A one-particle bond with moving nuclei: masses 60, 30 and 1 and charges 2/3, 2/3 and −1

In the 3D continuum (ħ = 1), three particles with masses 60, 30 and 1 and charges 2/3, 2/3 and −1 have
H = p₁²/120 + p₂²/60 + p₃²/2 + 4/(9r₁₂) − 2/(3r₁₃) − 2/(3r₂₃).
E is the bottom of the spectrum at zero total momentum.

Final and intermediate bounds are rounded outwards (lower ones down, upper ones up) unless uncertified, with their coefficients and those of P rounded in the safe direction. Gaps come from the printed bounds.

1. Trial states. Any state's mean energy bounds E from above. With R = r₁₂, take ψ² = Rⁿ exp(−r₁₃ − r₂₃ − (b − 1)R). Integrating out particle 3 leaves R the weight (3 + 3R + R²)Rⁿ⁺²e^(−bR), and a factor 1/r₁₃ replaces the bracket by 3 + 3R. Below, the integrals are in units of n!/bⁿ⁺¹. By parts, ψ = e^(−F) has ⟨pᵢ²⟩ = ⟨∇ᵢ²F⟩/2. With ⟨1/r₂₃⟩ = ⟨1/r₁₃⟩, that gives ⟨p₃²⟩ = ⟨1/r₁₃⟩ and ⟨p₁²⟩ = ⟨p₂²⟩ = ⟨2/r₁₃ + 2(b − 1)/R − n/R²⟩/4. The kinetic energy is T = 0.5125⟨1/r₁₃⟩ + (2(b − 1)⟨1/R⟩ − n⟨1/R²⟩)/160, and the net attraction is V = (4/3)⟨1/r₁₃⟩ − (4/9)⟨1/R⟩. The best dilation gives −V²/(4T). A scan up to n = 24 suggests the last of these:
n = 0, b = 1.4: the norm is 6/1.4² + 18/1.4³ + 24/1.4⁴ ≈ 15.86839, and ⟨1/r₁₃⟩ ≈ (6/1.4² + 18/1.4³)/15.86839 ≈ 0.606299 and ⟨1/R⟩ ≈ (3/1.4 + 6/1.4² + 6/1.4³)/15.86839 ≈ 0.465748.
So T ≤ 0.31306, V ≥ 0.60139 and E ≤ −0.60139²/(4·0.31306) ≤ −0.2888.
n = 2, b = 2.4: the norm is 36/2.4² + 180/2.4³ + 360/2.4⁴ ≈ 30.1215, and ⟨1/r₁₃⟩ ≈ (36/2.4² + 180/2.4³)/30.1215 ≈ 0.63977, ⟨1/R⟩ ≈ (9/2.4 + 36/2.4² + 60/2.4³)/30.1215 ≈ 0.47608 and ⟨1/R²⟩ ≈ (3 + 9/2.4 + 12/2.4²)/30.1215 ≈ 0.29326.
So T ≤ 0.33255, V ≥ 0.64143 and E ≤ −0.64143²/(4·0.33255) ≤ −0.3093.
n = 8, b = 5.2: the norm is 270/5.2² + 2970/5.2³ + 11880/5.2⁴ ≈ 47.35588, and ⟨1/r₁₃⟩ ≈ (270/5.2² + 2970/5.2³)/47.35588 ≈ 0.656893, ⟨1/R⟩ ≈ (27/5.2 + 270/5.2² + 990/5.2³)/47.35588 ≈ 0.469179 and ⟨1/R²⟩ ≈ (3 + 27/5.2 + 90/5.2²)/47.35588 ≈ 0.243279.
So T ≤ 0.34913, V ≥ 0.66733 and E ≤ −0.66733²/(4·0.34913) ≤ −0.3188.

2. Fixed nuclei, from below. Dropping p₁² and p₂² can only lower E (Brattsev and Epstein). With r₁ and r₂ for r₁₃ and r₂₃, in units of length 3/2, and since 2/3 > 0.666, E is at least 4/9 times the least value of ε + 0.666/R, where ε is the lowest level of h = −∇²/2 − 1/r₁ − 1/r₂ with centres R apart. Put ξ = (r₁ + r₂)/R, η = (r₂ − r₁)/R, x = η² and ψ = (ξ + c)^σ·e^(−pξ)P(x), with σ = 2R/(2p) − 1. Then hψ/ψ + 2p²/R² = (GP/P − f)/(2r₁r₂), where y = 1/(ξ + c),
f = σ[2pc + σ + 1 − 2(p(c² − 1) + cσ)y + (σ − 1)(c² − 1)y²] and GP = (1 − x)(p²P − 2P′ − 4xP″) + 4xP′.
By Barta's inequality, P > 0 and GP ≥ P·max f prove that h is at least −2p²/R². P comes from the power series, and a polynomial is nonnegative on [0, 1] if its coefficients' running sums are.
R = 0.87, p = 0.76: σ = 1.74/1.52 − 1 ≈ 0.14474, and c = 0.93 gives f ≤ 0.3703 − 0.0092y + 0.0168y² ≤ 0.3703 for 0 < y ≤ 1/1.93. P = 1 + 0.103x has GP − 0.3703P = 0.0013 + 0.0617519x − 0.0594928x² ≥ 0. So R²ε ≥ −1.1552.
R = 2, p = 1.49: σ = 4/2.98 − 1 ≈ 0.34228, and c = 0.9 gives f ≤ 1.378 − 0.017y + 0.043y² ≤ 1.381 for 0 < y ≤ 1/1.9. P = 1 + 0.41x + 0.05x² has GP − 1.381P = 0.0191 − 0.016069x + 0.131714x² − 0.111005x³ ≥ 0. So R²ε ≥ −4.4402.
R = 3.9, p = 2.48: σ = 7.8/4.96 − 1 ≈ 0.57258, and c = 0.896 gives f ≤ 3.446 − 0.027y + 0.049y² ≤ 3.446 for 0 < y ≤ 1/1.896. P = 1 + 1.352x + 0.468x² + 0.077x³ has GP − 3.446P = 0.0004 + 0.0019488x + 0.0003184x² + 0.5638516x³ − 0.4735808x⁴ ≥ 0. So R²ε ≥ −12.3008.

3. Between those distances. R²ε is concave, since in units of R the operator R²h is linear in R. So it lies above its chords, and for U = ε + 0.666/R:
R ≤ 0.58: the united atom gives R²ε ≥ −2R², and U ≥ −0.852.
0.58 to 0.87: R²ε ≥ 0.292 − 1.664R, so U ≥ 0.292/R² − 0.998/R ≥ −0.853, with the minimum at R ≈ 0.585.
0.87 to 2: R²ε ≥ 1.374 − 2.908R, so U ≥ 1.374/R² − 2.242/R ≥ −0.915, with the minimum at R ≈ 1.23.
2 to 3.9: R²ε ≥ 3.835 − 4.138R, so U ≥ 3.835/R² − 3.472/R ≥ −0.786, with the minimum at R ≈ 2.21.
R ≥ 3.9: ε rises with R (Lieb and Simon), so U ≥ −12.3008/3.9² ≥ −0.809.
So E ≥ −(4/9)·0.915 = −61/150 ≥ −0.4067.

Result: −0.4067 ≤ E ≤ −0.3188. The gap is 27.6% of the trial state's total binding, 0.3188. The continuum starts with the atom of particles 1 and 3, at −(60/61)·(2/3)²/2 = −40/183. So the system is bound by at least 0.1002, against 0.0702 from n = 0. The exact fixed-nucleus curve, which guided each R and p, would give −0.360 as the lower bound (uncertified).

Second case. Three particles with masses 60, 30 and 1 and charges 0.8, 0.8 and −1 have
H = p₁²/120 + p₂²/60 + p₃²/2 + 0.64/r₁₂ − 0.8/r₁₃ − 0.8/r₂₃.

1. Trial states. The kinetic energy is T = 0.5125⟨1/r₁₃⟩ + (2(b − 1)⟨1/R⟩ − n⟨1/R²⟩)/160, and the net attraction is V = 1.6⟨1/r₁₃⟩ − 0.64⟨1/R⟩. The best dilation gives −V²/(4T). A scan up to n = 24 suggests the last of these:
n = 0, b = 1.3: the norm is 6/1.3² + 18/1.3³ + 24/1.3⁴ ≈ 20.1464, and ⟨1/r₁₃⟩ ≈ (6/1.3² + 18/1.3³)/20.1464 ≈ 0.58290 and ⟨1/R⟩ ≈ (3/1.3 + 6/1.3² + 6/1.3³)/20.1464 ≈ 0.42633.
So T ≤ 0.30034, V ≥ 0.65978 and E ≤ −0.65978²/(4·0.30034) ≤ −0.3623.
n = 3, b = 2.6: the norm is 60/2.6² + 360/2.6³ + 840/2.6⁴ ≈ 47.7399, and ⟨1/r₁₃⟩ ≈ (60/2.6² + 360/2.6³)/47.7399 ≈ 0.61496, ⟨1/R⟩ ≈ (12/2.6 + 60/2.6² + 120/2.6³)/47.7399 ≈ 0.42561 and ⟨1/R²⟩ ≈ (3 + 12/2.6 + 20/2.6²)/47.7399 ≈ 0.22149.
So T ≤ 0.31953, V ≥ 0.71154 and E ≤ −0.71154²/(4·0.31953) ≤ −0.3961.
n = 9, b = 5.2: the norm is 330/5.2² + 3960/5.2³ + 17160/5.2⁴ ≈ 63.83705, and ⟨1/r₁₃⟩ ≈ (330/5.2² + 3960/5.2³)/63.83705 ≈ 0.632353, ⟨1/R⟩ ≈ (30/5.2 + 330/5.2² + 1320/5.2³)/63.83705 ≈ 0.428610 and ⟨1/R²⟩ ≈ (3 + 30/5.2 + 110/5.2²)/63.83705 ≈ 0.201094.
So T ≤ 0.33528, V ≥ 0.73745 and E ≤ −0.73745²/(4·0.33528) ≤ −0.4055.

2. Fixed nuclei, from below. With r₁ and r₂ for r₁₃ and r₂₃, in units of length 5/4, E is at least 0.64 times the least value of ε + 0.8/R, where ε is the lowest level of h = −∇²/2 − 1/r₁ − 1/r₂ with centres R apart.
R = 1, p = 0.856: σ = 2/1.712 − 1 ≈ 0.16822, and c = 0.92 gives f ≤ 0.4615 − 0.0078y + 0.0215y² ≤ 0.4633 for 0 < y ≤ 1/1.92. P = 1 + 0.134x has GP − 0.4633P = 0.001436 + 0.107368424x − 0.098186624x² ≥ 0. So R²ε ≥ −1.465472.
R = 2.1, p = 1.55: σ = 4.2/3.1 − 1 ≈ 0.35484, and c = 0.9 gives f ≤ 1.471 − 0.017y + 0.044y² ≤ 1.475 for 0 < y ≤ 1/1.9. P = 1 + 0.46x + 0.06x² has GP − 1.475P = 0.0075 + 0.06415x + 0.1505x² − 0.14415x³ ≥ 0. So R²ε ≥ −4.805.
R = 5, p = 3.03: σ = 10/6.06 − 1 ≈ 0.65017, and c = 0.9 gives f ≤ 4.619 − 0.012y + 0.044y² ≤ 4.625 for 0 < y ≤ 1/1.9. P = 1 + 2.27x + 1.23x² + 0.31x³ has GP − 4.625P = 0.0159 + 0.020993x + 0.063114x² + 3.139822x³ − 2.846079x⁴ ≥ 0. So R²ε ≥ −18.3618.

3. Between those distances. R²ε is concave, since in units of R the operator R²h is linear in R. So it lies above its chords, and for U = ε + 0.8/R:
R ≤ 0.64: the united atom gives R²ε ≥ −2R², and U ≥ −0.75.
0.64 to 1: R²ε ≥ 0.330 − 1.796R, so U ≥ 0.330/R² − 0.996/R ≥ −0.752, with the minimum at R ≈ 0.663.
1 to 2.1: R²ε ≥ 1.570 − 3.036R, so U ≥ 1.570/R² − 2.236/R ≥ −0.797, with the minimum at R ≈ 1.40.
2.1 to 5: R²ε ≥ 5.012 − 4.675R, so U ≥ 5.012/R² − 3.875/R ≥ −0.749, with the minimum at R ≈ 2.59.
R ≥ 5: ε rises with R (Lieb and Simon), so U ≥ −18.3618/5² ≥ −0.735.
So E ≥ −0.64·0.797 ≥ −0.5101.

Result: −0.5101 ≤ E ≤ −0.4055. The gap is 25.8% of the trial state's total binding, 0.4055. The continuum starts with the atom of particles 1 and 3, at −(60/61)·0.8²/2 = −96/305. So the system is bound by at least 0.0907, against 0.0475 from n = 0. The exact fixed-nucleus curve would give −0.458 as the lower bound (uncertified).